Necessary and sufficient conditions for the finite-range well 1 + 8r⁶ to bind

In the continuum in three dimensions, H = −∇² − g v(r) (ħ = 1, mass ½), with v(r) = 1 + 8r⁶ for r < 1 and v = 0 beyond. For angular momenta ℓ = 0, 1, 2, 3, 4, 5 and 12, bound the coupling at which the first bound state appears.

Bounds and their coefficients are rounded outwards (lower bounds down, sufficient couplings up). The table of lower bounds and the errors come from the printed numbers.

With t = ln r and λ = ℓ + ½, a sector binds exactly when some w(t), which stands for √r times the radial function, has ∫(w′² + λ²w²) dt < g∫q w² dt, where q = r²v. Hölder's inequality and the sharp Sobolev inequality on the line then require g^p I(p) ≥ C(2λ)^(2p−1), with I(p) = ∫q^p dt and C = p^p Γ(p)²/((p − 1)^(p−1) Γ(2p)) (Glaser–Martin–Grosse–Thirring). p = 1 is Bargmann's condition.

I(1) = ∫₀¹ [r + 8r⁷] dr = 1/2 + 1 = 3/2 = 1.5, so g ≥ 4λ/3
I(5/4) ≈ 1.94636, so g ≥ 1.5135λ^(6/5)
I(3/2) ≈ 2.70290, so g ≥ 1.3161λ^(4/3)
I(2) = ∫₀¹ [r³ + 16r⁹ + 64r¹⁵] dr = 1/4 + 8/5 + 4 = 117/20 = 5.85, so g ≥ 0.95481λ^(3/2)
I(3) = ∫₀¹ [r⁵ + 24r¹¹ + 192r¹⁷ + 512r²³] dr = 1/6 + 2 + 32/3 + 64/3 = 205/6 ≈ 34.1667, so g ≥ 0.59508λ^(5/3)
I(4) = ∫₀¹ [r⁷ + 32r¹³ + 384r¹⁹ + 2048r²⁵ + 4096r³¹] dr = 1/8 + 16/7 + 96/5 + 1024/13 + 128 = 831303/3640 ≈ 228.380, so g ≥ 0.44139λ^(7/4)
I(6) = ∫₀¹ [r¹¹ + 48r¹⁷ + 960r²³ + 10240r²⁹ + 61440r³⁵ + 196608r⁴¹ + 262144r⁴⁷] dr = 1/12 + 8/3 + 40 + 1024/3 + 5120/3 + 32768/7 + 16384/3 = 1027591/84 ≈ 12233.23, so g ≥ 0.31081λ^(11/6)
p → ∞ is Hardy's bound. q peaks at r = 1, and q ≤ 9 gives g ≥ λ²/9.

The resulting lower bounds on g are:
ℓ | p = 1 | 5/4 | 3/2 | 2 | 3 | 4 | 6 | ∞
0 | 0.666 | 0.658 | 0.522 | 0.337 | 0.187 | 0.131 | 0.0872 | 0.0277
1 | 2.00 | 2.46 | 2.25 | 1.75 | 1.16 | 0.897 | 0.653 | 0.250
2 | 3.33 | 4.54 | 4.46 | 3.77 | 2.74 | 2.19 | 1.66 | 0.694
3 | 4.66 | 6.80 | 6.99 | 6.25 | 4.80 | 3.95 | 3.08 | 1.36
4 | 6.00 | 9.20 | 9.77 | 9.11 | 7.29 | 6.13 | 4.89 | 2.25
5 | 7.33 | 11.7 | 12.7 | 12.3 | 10.1 | 8.71 | 7.07 | 3.36
12 | 16.6 | 31.3 | 38.1 | 42.1 | 40.0 | 36.6 | 31.8 | 17.3

Martin's s-wave condition is g² ∫v dr ∫r²v dr ≥ 1. Here ∫v dr = 1 + 8/7 = 15/7 ≈ 2.14286 and ∫r²v dr = 1/3 + 8/9 = 11/9 ≈ 1.22222, so g ≥ 0.617.

Any trial w gives a sufficient coupling, the left side's integral over the right's. Calogero's has a kink at r = R, and the Sobolev optimizers are smooth.
ℓ = 0: √min(r/R, R/r) with R = 0.9 gives 1/1.2792, or 0.782. √sech(ln(r/0.82)) gives (3π/8)/1.44101, or 0.818.
ℓ = 1: min(r/R, R/r)^(3/2) with R = 0.91 gives 3/1.0355, or 2.90. √sech(3 ln(r/0.87)) gives (9π/8)/1.27998, or 2.762.
ℓ = 2: min(r/R, R/r)^(5/2) with R = 0.93 gives 5/0.88727, or 5.64. √sech(5 ln(r/0.89)) gives (15π/8)/1.15319, or 5.108.
ℓ = 3: min(r/R, R/r)^(7/2) with R = 0.93 gives 7/0.78414, or 8.93. √sech(7 ln(r/0.9)) gives (21π/8)/1.05125, or 7.85.
ℓ = 4: min(r/R, R/r)^(9/2) with R = 0.94 gives 9/0.70415, or 12.8. √sech(9 ln(r/0.91)) gives (27π/8)/0.966981, or 10.97.
ℓ = 5: min(r/R, R/r)^(11/2) with R = 0.94 gives 11/0.64194, or 17.2. √sech(11 ln(r/0.92)) gives (33π/8)/0.895935, or 14.47.
ℓ = 12: min(r/R, R/r)^(25/2) with R = 0.96 gives 25/0.40329, or 62.0. sech(25 ln(r/0.94)/2) gives (100/3)/0.697945, or 47.76.

A validated node count gives the true thresholds, and relative errors are measured from the middle of its interval. The table has them for the better upper bound and for the best finite p above. Its last columns share out the latter's loss, unless that is negligible, between the two inequalities, in the true state (uncertified).
ℓ | between | upper bound's error | p | its error | Hölder's share | Sobolev's
0 | 0.7540 and 0.7541 | 3.7% | 1 | 12% | 71% | 29%
1 | 2.6686 and 2.6687 | 3.5% | 5/4 | 7.8% | 91% | 9%
2 | 5.0153 and 5.0154 | 1.8% | 5/4 | 9.5% | 89% | 11%
3 | 7.741 and 7.742 | 1.4% | 3/2 | 9.7% | 90% | 10%
4 | 10.822 and 10.823 | 1.4% | 3/2 | 9.7% | 90% | 10%
5 | 14.241 and 14.242 | 1.6% | 3/2 | 11% | 88% | 12%
12 | 46.918 and 46.919 | 1.8% | 2 | 10% | 87% | 13%